Three electrons on a ring with two barriers

Three electrons (ħ = m = 1) move in the continuum on a ring of circumference 6, with −3 ≤ x ≤ 3, in the potential v(x) = 0.5χ[−1.75, −1.25] + 0.5χ[1.25, 1.75], where χ is 1 on its interval and 0 elsewhere. They have the softened Coulomb repulsion w(r) = 2/√(r² + 0.0625) along the chord r = (6/π)|sin(πΔx/6)|. E is the lowest doublet without flux. What does a flux Φ of half a quantum do?

Bounds, including those on w and one-electron levels, are rounded outwards (lower ones down, upper ones up). Gaps come from the printed numbers.

The lowest one-electron levels are:
Φ | orbital | free wavenumber | energy to first order in v | certified at least
0 | 1 | 0 | 0 + 0.083 | 0.076
0 | 2, 3 | ±(1/3)π | 0.548 + 0.083 ± 0.080 | 0.551, 0.704
0 | 4, 5 | ±(2/3)π | 2.193 + 0.083 ± 0.069 | 2.207, 2.347
½ | 1, 2 | ±(1/6)π | 0.137 + 0.083 ± 0 | 0.211, 0.211
½ | 3, 4 | ±(1/2)π | 1.234 + 0.083 ± 0 | 1.318, 1.318
Dropping w gives E ≥ 2 × 0.076 + 0.551 = 0.703, and w ≥ w(6/π) ≥ 1.038 for each of three pairs raises that to 3.817.

A preliminary trial state gives E ≤ 5.57. Bazley's inequality w ≥ P[P(w + c)⁻¹P]⁻¹P − c holds for any projection P and shift c > 0. If P keeps the orbital products with energy under the cutoff 5.57 + 3c, all others stay at or above 5.57, and a finite matrix gives the bound. Projected singly, the pairs in the orbitals (1,1,2), even or odd under exchange, would trade means for harmonic means:
pair | number | ⟨w⟩ | 1/⟨1/(w + 0.2)⟩ − 0.2
(1,1) even | 1 | 2.278 | 1.629
(1,2) odd | 1.5 | 2.313 − 1.039 ≈ 1.274 | 1.209
(1,2) even | 0.5 | 2.313 + 1.039 ≈ 3.352 | 2.432
First order is about 0.703 + 2.278 + 1.5 × 1.274 + 0.5 × 3.352 ≈ 6.568. The cutoff 6.17 keeps 49 doublets and gives 5.528. The best trial state's main configurations in the first eight orbitals have these uncertified weights.
orbitals | energy | in that matrix's lowest state | in the best trial state
(1,1,2) | 2 × 0.076 + 0.551 = 0.703 | 0.7362 | 0.7140
(2,3,3) | 0.551 + 2 × 0.704 = 1.959 | 0.1461 | 0.1490
(1,2,5) | 0.076 + 0.551 + 2.347 = 2.974 | 0.0541 | 0.0602
(1,3,4) | 0.076 + 0.704 + 2.207 = 2.987 | 0.0525 | 0.0583
(2,4,4) | 0.551 + 2 × 2.207 = 4.965 | 0.0039 | 0.0052
(3,4,5) | 0.704 + 2.207 + 2.347 = 5.258 | 0.0037 | 0.0050
(2,5,5) | 0.551 + 2 × 2.347 = 5.245 | 0.0030 | 0.0040
all others | – | 0.0005 | 0.0043

Rayleigh–Ritz gives upper bounds, and gaps are relative to w's effect, 4.86.
c | cutoff | states | lower | upper | gap | time
0.2 | 6.17 | 49 | 5.528 | 5.589 | 1.3% | 0.11 s
2 | 11.57 | 128 | 5.552 | 5.564 | 0.25% | 0.14 s
7 | 26.57 | 451 | 5.5588 | 5.5605 | 0.035% | 0.25 s
15 | 50.57 | 1244 | 5.55979 | 5.56006 | 0.0056% | 1.6 s
At the fixed cutoff 26.57, c = 0.35 gives 5.5561, c = 3.5 gives 5.5580, c = 7 gives 5.5588 and c = 7.7 gives only the omitted states' 26.57 − 3 × 7.7 = 3.47. Altogether 5.55979 ≤ E ≤ 5.56006.

The same method encloses the other states.
state | bound without w | main orbitals and weight | lower | upper | minus E
lowest quartet at Φ = 0 | 1.331 | (1,2,3), 98% | 5.517872 | 5.517903 | [−0.042188, −0.041887]
lowest doublet at Φ = ½ | 0.633 | degenerate | 5.44214 | 5.44240 | [−0.11792, −0.11739]
lowest quartet at Φ = ½ | 1.740 | degenerate | 5.927289 | 5.927320 | [0.367229, 0.367530]
The flux lowers the ground state by between 0.075472 and 0.075763. The ground state is a quartet at Φ = 0 and a doublet at Φ = ½.

Other repulsions give:
w | ground state at Φ = 0 | at Φ = ½ | shift
0.2/√(r² + 0.0625) | doublet [1.27614, 1.27630] | doublet [1.20404, 1.20419] | [−0.07226, −0.07195]
0.5/√(r² + 0.0625) | doublet [2.08112, 2.08169] | doublet [2.00112, 2.00166] | [−0.08057, −0.07946]
1/√(r² + 0.0625) | doublet [3.3165, 3.3176] | doublet [3.22058, 3.22152] | [−0.09702, −0.09498]
3/√(r² + 0.0625) | quartet [7.55329, 7.55353] | doublet [7.53619, 7.53711] | [−0.01734, −0.01618]